Entropy of a five-state model with exclusions on the square lattice

Each site of the infinite square lattice is in one of the states a, b, c, d, e. Nearest neighbours may not form the pairs cc, ce, dd, de or ee, in either order. All allowed configurations have weight 1. Bound κ = lim Z^(1/N), where Z sums these weights on a rectangle of N sites with free boundaries. The entropy per site is ln κ.

Bounds are rounded outwards (lower ones down, upper ones up), and the gaps between them come from the printed numbers.

Let λₙ and μₙ be the growth factors of Z per row on an open strip and on a cylinder, with rows of n sites. Building Z column by column instead uses a matrix S that is symmetric, because the weights are mirror symmetric. Rayleigh's principle for S, with half of a strip as trial vector, gives κ^(n−m) ≥ λₙ/λₘ for odd m < n, and tr Sⁿ gives κⁿ ≤ μₙ for even n (Calkin–Wilf).

Each growth factor is the top eigenvalue of a transfer matrix T. Rows equivalent under spatial symmetry, exchanging c with d or exchanging a with b form one class, as do those joined by a slash, which continue alike. Entry (i, j) sums the weights of all rows of class j that can follow one of class i. Rows that are forbidden, or that nothing can follow, are left out.

Strip of 1, on a, c, e: T = [2 2 1; 2 1 0; 2 0 0] has the characteristic factor x³ − 3x² − 4x + 2, so λ₁ ≈ 3.8951.
Strip of 2, on aa/ab, ac, ae, cd: T = [4 8 4 2; 4 6 2 1; 4 4 2 0; 4 4 0 1] maps (25, 19, 15, 14) to (340, 258, 206, 190), so 190/14 ≤ λ₂ ≤ 206/15. Numerically, λ₂ ≈ 13.607. Closing it changes nothing, so μ₂ = λ₂.
Strip of 3, on aaa/aab/aba, aac/abc, aae/abe, aca/acb, acd, aea/aeb, cac, cad, cae, cdc, eae: T = [8 16 8 8 8 4 4 4 8 2 2; 8 12 4 8 6 4 2 2 2 1 0; 8 8 4 8 4 4 0 0 0 0 0; 8 16 8 4 4 0 4 4 8 1 2; 8 12 4 4 4 0 2 2 2 1 0; 8 16 8 0 0 0 4 4 8 0 2; 8 8 0 8 4 4 2 0 0 1 0; 8 8 0 8 4 4 0 2 0 0 0; 8 4 0 8 2 4 0 0 0 0 0; 8 8 0 4 4 0 2 0 0 1 0; 8 0 0 8 0 4 0 0 0 0 0] maps (59, 44, 34, 48, 35, 41, 33, 33, 26, 26, 21) to (2842, 2104, 1648, 2320, 1678, 1962, 1604, 1578, 1266, 1248, 1020), so 2104/44 ≤ λ₃ ≤ 1266/26. Numerically, λ₃ ≈ 48.120.
Cylinder of 3, on aaa/aab, aac/abc, aae/abe, acd: T = [8 24 12 12; 8 20 8 8; 8 16 8 4; 8 16 4 6] maps (30, 24, 20, 19) to (1284, 1032, 860, 818), so 1284/30 ≤ μ₃ ≤ 818/19. Numerically, μ₃ ≈ 42.960.
Cylinder of 4, on aaaa/aaab/aabb/abab, aaac/aabc/abac, aaae/aabe/abae, aacd/abcd, acac/acbc, acad/acbd, acae/acbe, acdc, aeae/aebe, cdcd: T = [16 64 32 32 16 16 32 16 8 2; 16 56 24 24 12 12 20 10 4 1; 16 48 24 16 8 8 16 4 4 0; 16 48 16 20 8 8 8 8 0 1; 16 48 16 16 12 8 16 8 4 1; 16 48 16 16 8 12 16 4 4 0; 16 40 16 8 8 8 16 2 4 0; 16 40 8 16 8 4 4 8 0 1; 16 32 16 0 8 8 16 0 4 0; 16 32 0 16 8 0 0 8 0 1] maps (37, 29, 24, 22, 24, 23, 20, 18, 17, 14) to (5764, 4546, 3748, 3502, 3738, 3648, 3112, 2818, 2668, 2222), so 3112/20 ≤ μ₄ ≤ 3502/22. Numerically, μ₄ ≈ 156.75.

Each eigenvalue lies between a Rayleigh quotient and the largest ratio (Tv)ᵢ/vᵢ of a positive vector (Collatz–Wielandt), and what follows uses those enclosures unrounded, or the exact values. The table takes the best m, and gives the least gap so far in ln κ over the entropy, Δ ≈ 1.26 per site. The time at n = 5 includes finding μ₅.
n | m | κ ≥ | κ ≤ | gap/Δ | time
2 | 1 | 3.4934 | 3.6889 | 4.3% | <0.01 s
3 | 1 | 3.5148 | – | 3.8% | <0.01 s
4 | 3 | 3.5313 | 3.5384 | 0.16% | 0.02 s
5 | 3 | 3.5316 | – | 0.15% | 0.09 s
6 | 5 | 3.53184 | 3.53233 | 0.011% | 0.6 s
7 | 5 | 3.53185 | – | 0.011% | 0.6 s
8 | 7 | 3.531855 | 3.531900 | 0.0010% | 19 s

Parity matters here: λ₃/λ₂ = 3.5363 exceeds κ and μ₃^(1/3) = 3.502 is below κ.

Altogether 1.261823 ≤ ln κ ≤ 1.261836. With activities exp(∓0.01) for state e, μ₈ gives κ ≤ 3.529856 and κ ≤ 3.533966. By convexity, with κ ≥ 3.531855, its share ρ of the sites obeys 0.0566 ≤ ρ ≤ 0.0598.